A static Holstein distortion of the Hubbard model on a chain with four-rings and eight sites per cell at n = 3/4

Spin-½ electrons move on an infinite one-dimensional lattice with sites A, B, C, D, E, F, G and L in each cell. Each cell's bonds, with the far end's cell offset in brackets, are of four types:
  α: A–B, A–D, E–F, E–L
  β: A–G, E–C(1)
  γ: B–C, C–D, F–G, G–L
  δ: C–G, G–C(1)
Coordination numbers are 3 for A and E, 2 for B, D, F and L, and 5 for C and G.

  H = −Σ_bonds t T_ij + Σ_sites U d_i,

with T_ij = Σ_σ (c†_iσ c_jσ + h.c.), n_i = n_i↑ + n_i↓ and d_i = n_i↑ n_i↓. Here t = 1 and U = 4. There are n = 3/4 electrons per site, or 6 per cell, and e is the ground-state energy per site. A static distortion adds u n_i to H on B and D, and subtracts it on F and L, at an elastic cost Ku² per site, with |u| ≤ 4. For which K does the minimum of Φ = e(u) + Ku² provably lie at u ≠ 0, and where?

Bounds on e, Φ and |u| are rounded outwards (lower ones down, upper ones up), and the limits on K down. Gaps come from the printed numbers.

Lower bounds come from Anderson's argument. In a symmetry-averaged state equivalent terms have equal means, so one cell of H − μ Σ n_i has the same mean as any cluster operator h with the same total coefficient for each type of term. That mean is at least the lowest level of h over all particle numbers, or the sum of these if several clusters share h. The equivalent sites are A ~ E, B ~ D ~ F ~ L and C ~ G. At u ≠ 0 only the symmetries that keep the distortion count, so some types split. The coefficients are optimized on the sites A0 B0 C0 G0 (I) and E0 F0 G0 C1 (II), and then on A0 B0 C0 E0 F0 G0 L0 C1, in 6 s a point. Sites are named by position, so B1 is site B of cell 1. Upper bounds are from matrix-product states of bond dimension up to 56. The gap between the two is given relative to the energy 0.875 that the undistorted trial state gains over uncorrelated sites, filled at random so as to minimize just the on-site terms. At u = 0 these have energy 0.

At u = 0, with sites numbered from 1 as listed, the coefficients on four sites, at μ = 0.8, round to
  h on I = −2.06 T_12 − 1.03 T_14 − 2.06 T_23 − 1.03 T_34 + 4.12 d_1 + 8.23 d_2 + 3.13 d_3 + 0.99 d_4 − 0.82 n_1 − 1.65 n_2 − 0.59 n_3 − 0.23 n_4.
  h on II = −1.94 T_12 − 0.97 T_14 − 1.94 T_23 − 0.97 T_34 + 3.88 d_1 + 7.77 d_2 + 2.95 d_3 + 0.93 d_4 − 0.78 n_1 − 1.55 n_2 − 0.56 n_3 − 0.22 n_4.
With 0, 1, 2, … electrons the lowest levels are about 0.00, −4.36, −7.392, −7.391, −7.393, −6.26, −3.97, 1.62, 9.89 on I; 0.00, −4.10, −6.965, −6.967, −6.973, −5.91, −3.75, 1.51, 9.31 on II. The proved minima give e ≥ [−7.3931 − 6.9731 + 0.8 × 6]/8 ≥ −1.196.

At u = 2, the coefficients on four sites, at μ = 0.78, round to
  h on I = −2 T_12 − T_14 − 2 T_23 − T_34 + 4 d_1 + 8 d_2 + 4.09 d_3 + 1.77 d_4 + 2.44 n_2 − 0.78 n_1 − 1.13 n_3 − 0.64 n_4.
  h on II = −2 T_12 − 2 T_23 − T_14 − T_34 − 0.09 d_4 + 4 d_1 + 8 d_2 + 2.23 d_3 − 5.56 n_2 + 0.35 n_4 − 0.78 n_1 − 0.14 n_3.
The levels are about 0.00, −3.18, −5.672, −5.670, −4.89, −3.18, −0.52, 6.22, 17.64 on I; 0.00, −6.87, −10.396, −10.398, −10.395, −9.97, −8.21, −3.76, 1.88 on II. The proved minima give e ≥ [−5.6721 − 10.3983 + 0.78 × 6]/8 ≥ −1.424.

The table's other lower bounds, including all those on 8 sites, come from separate certificates that are not shown. Unless stated otherwise, what follows uses the better lower bound in each row.
u | lower bound, 4 sites | lower bound, 8 sites | upper bound | gap
0 | −1.196 | −0.920 | −0.875 | 5.1%
0.25 | −1.199 | −1.057 | – | –
0.5 | −1.210 | −1.073 | −0.904 | 19%
1 | −1.254 | −1.120 | −0.969 | 17%
1.5 | −1.328 | −1.185 | −1.049 | 16%
2 | −1.424 | −1.265 | −1.151 | 13%
2.5 | −1.539 | −1.360 | −1.270 | 10%
3 | −1.671 | −1.500 | −1.430 | 8.0%
4 | −1.993 | −1.838 | – | –

The lattice distorts if some trial state has Φ below the lower bound at u = 0:
  u = 0.5: −0.904 is too high
  u = 1: (−0.920 + 0.969)/1² proves it for K < 0.049
  u = 1.5: (−0.920 + 1.049)/1.5² proves it for K < 0.057
  u = 2: (−0.920 + 1.151)/2² proves it for K < 0.057
  u = 2.5: (−0.920 + 1.270)/2.5² proves it for K < 0.056
  u = 3: (−0.920 + 1.430)/3² proves it for K < 0.056
So u ≠ 0 for every K < 0.057. The bound from four sites would reach K < 0.026. If the trial energy at u = 0 were exact, the limit would be 0.116.

A symmetry reverses u, and e is concave in u since H is linear in it. So between grid points e lies above the chords of the lower bounds. At K = 0.046 the best trial state has Φ ≤ −1.430 + 0.046 × 3² ≤ −1.016.
range of u | slope of the chord | Φ is at least | verdict
0 to 0.25 | −0.548 | −1.055 | possible
0.25 to 0.5 | −0.064 | −1.062 | possible
0.5 to 1 | −0.094 | −1.074 | possible
1 to 1.5 | −0.13 | −1.082 | possible
1.5 to 2 | −0.16 | −1.085 | possible
2 to 2.5 | −0.19 | −1.082 | possible
2.5 to 3 | −0.28 | −1.086 | possible
3 to 4 | −0.338 | −1.107 | possible
Solving for the crossings, and rounding outwards, leaves 0.17 ≤ |u| ≤ 4.

At K = 0.032, u = 3 gives Φ ≤ −1.142, which leaves 2.08 ≤ |u| ≤ 4. At K = 0.09, u = 0.5 gives Φ ≤ −0.881, which leaves |u| ≤ 2.14. At K = 0.3, u = 0 gives Φ ≤ −0.875, which leaves |u| ≤ 0.89.